Confining the equilibrium size of ¹A₁′ in two electrons on six charges 2/3 (centred trigonal bipyramid)

Two electrons move in the continuum around fixed point charges: X(2) and X(3) are the poles of a trigonal bipyramid and X(4), X(5) and X(6) its equator, all at a distance R from X(1) at its centre. In atomic units Ĥ = h₁ + h₂ + 1/r₁₂ + C/R, with h = −∇²/2 − (2/3)/r_X(1) − (2/3)/r_X(2) − (2/3)/r_X(3) − (2/3)/r_X(4) − (2/3)/r_X(5) − (2/3)/r_X(6). Here C/R is the centres' exact repulsion, so C is 5·(4/9)/1 + 6·(4/9)/1.414 + 3·(4/9)/1.732 + (4/9)/2 ≈ 5.100. The point group is D3h, with X(1) at (0, 0, 0)R, X(2) at (0, 0, 1.00)R and X(4) at (1.00, 0, 0)R and the others placed by symmetry. E(R) is the lowest level in ¹A₁′ (totally symmetric). Where is its minimum, with the shape held fixed?

Bounds are rounded outwards (lower ones down, upper ones up), C is rounded down in the bound for small R, and each chord's constant term comes from its rounded slope. Gaps and percentages come from the printed numbers, and the gaps are rounded up.

At each size, h is replaced by certified lower bounds on its levels, and 1/r₁₂ by the smaller (Q r₁₂ Q)⁻¹ on a set Q of orbital pairs. That is Bazley's lower bound on E, and it also gives a ρ below the next level. A normalized ψ of K correlated Gaussians gives the upper bound λ, with residual r = (Ĥ − λ)ψ. For a shift c that makes Ĥ + c positive, (Ĥ − E)(Ĥ − ρ)/(Ĥ + c) ≥ 0. This weighted form of Temple's inequality puts E within the gap μ(ρ + c)/(ρ − λ) of λ, for a certified μ ≥ ⟨r|(Ĥ + c)⁻¹|r⟩, rounded up far enough to cover the rounding of λ. An uncertified scan with a small basis locates the well and guides the choice of sizes. At R = 2.7, where ρ = −0.191 and c = 1.842:

K | λ | weighted gap
8 | −0.5313 | 0.00912·1.651/0.3403 ≤ 0.0443
16 | −0.5341 | 0.00254·1.651/0.3431 ≤ 0.0123
32 | −0.53501 | 0.000535·1.651/0.34401 ≤ 0.00257
64 | −0.535185 | 6.63×10⁻⁵·1.651/0.344185 ≤ 0.000319
128 | −0.5352062 | 8.24×10⁻⁶·1.651/0.3442062 ≤ 0.0000396

The well's lowest upper bound is U = −0.5352062, at R = 2.7. Other sizes, each with its own c, can do with fewer Gaussians where they lie well above that:

R | Bazley | ρ | K | λ | weighted gap | best lower bound L | seconds
1 | 0.0924 | 1.457 | 8 | 0.1276 | 0.00830·4.758/1.3294 ≤ 0.0298 | 0.0978 | 7.6
2 | −0.5192 | 0.140 | 32 | −0.50013 | 0.000397·2.491/0.64013 ≤ 0.00155 | −0.50168 | 14
2.55 | −0.5478 | −0.154 | 128 | −0.5340629 | 7.54×10⁻⁶·1.697/0.3800629 ≤ 0.0000337 | −0.5340966 | 110
2.67 | −0.5480 | −0.181 | 128 | −0.5351445 | 7.99×10⁻⁶·1.659/0.3541445 ≤ 0.0000375 | −0.5351820 | 110
2.7 | −0.5477 | −0.191 | 128 | −0.5352062 | 8.24×10⁻⁶·1.651/0.3442062 ≤ 0.0000396 | −0.5352458 | 120
2.75 | −0.5475 | −0.195 | 128 | −0.5351477 | 7.32×10⁻⁶·1.641/0.3401477 ≤ 0.0000354 | −0.5351831 | 110
2.87 | −0.5457 | −0.218 | 128 | −0.5342838 | 8.01×10⁻⁶·1.616/0.3162838 ≤ 0.0000410 | −0.5343248 | 110
3.5 | −0.5281 | −0.304 | 64 | −0.519581 | 8.42×10⁻⁵·1.489/0.215581 ≤ 0.000582 | −0.520163 | 34
7 | −0.4274 | −0.411 | 8 | −0.414 | 0.0179·1.751/0.003 ≤ 10.448 | −0.4274 | 13
15 | −0.4228 | −0.422 | 8 | −0.4197 | no bound | −0.4228 | 13
32 | −0.4336 | −0.433 | 8 | −0.4319 | no bound | −0.4336 | 15

Scaling lengths by R turns R²Ĥ into a kinetic energy plus R times a fixed potential, so R²E is concave and lies above its chords. Between sizes a and b, R²(E − U) is therefore at least its own chord less |U|(R − a)(b − R). Give each size with L > U the reach w = R√((L − U)/|U|), rounded down. By Cauchy–Schwarz, E stays above U between two sizes whose reaches add up to more than the step between them:

R | L − U | w | w + next w, against the step
1 | 0.6330062 | 1.08 | 1.58 > 1
2 | 0.0335262 | 0.5 | 0.616 > 0.55
2.55 | 0.0011096 | 0.116 | 0.1339 > 0.12
2.67 | 0.0000242 | 0.0179 | —
2.7 | −0.0000396 | no reach | —
2.75 | 0.0000231 | 0.018 | 0.134 > 0.12
2.87 | 0.0008814 | 0.116 | 0.702 > 0.63
3.5 | 0.0150432 | 0.586 | 3.726 > 3.5
7 | 0.1078062 | 3.14 | 10.01 > 8
15 | 0.1124062 | 6.87 | 20.77 > 17
32 | 0.1016062 | 13.9 | —

For small R, uniting the centres and dropping the electrons' repulsion (1s², charge 4) gives E ≥ −16 + 5.0998/R, which is at least 0.99 up to R = 0.3. Its reach there is 0.506, and 1.586 > 0.7 joins it to R = 1. Over R ≤ 32, then, E is lowest between R = 2.67 and 2.75 (±1.5%), which proves a local minimum. The chords there, rounded down to R²E ≥ 3.8995212 − 2.8894308R and 3.9485951 − 2.9076063R, keep E above −0.535246 and −0.535265, so that minimum is in [−0.535265, −0.5352062]. E is at least −0.4228 at R = 15 and down to −0.4319 or less at 32, so a barrier separates the well from the latter size. Scaling a trial function of kinetic energy T from its own size a gives E(R) ≤ T(a/R)² + (λ − T)(a/R). That is weakest between R = 7 and 15, where T = 0.3051 and 0.4421, and keeps E below −0.339 all the way. So the barrier is between 0.1124062 and 0.196265 high. The minimum is between 0.0907617 and 0.090821 below separated centres with one 1s electron on a charge 2/3 and one 1s electron on another charge 2/3 (−2/9 − 2/9 = −4/9), a depth known to ±0.033%. Other ways of breaking up, or of changing shape, may lie lower. Bazley's bounds alone first exceed U at R = 2 and 3.5, going outwards.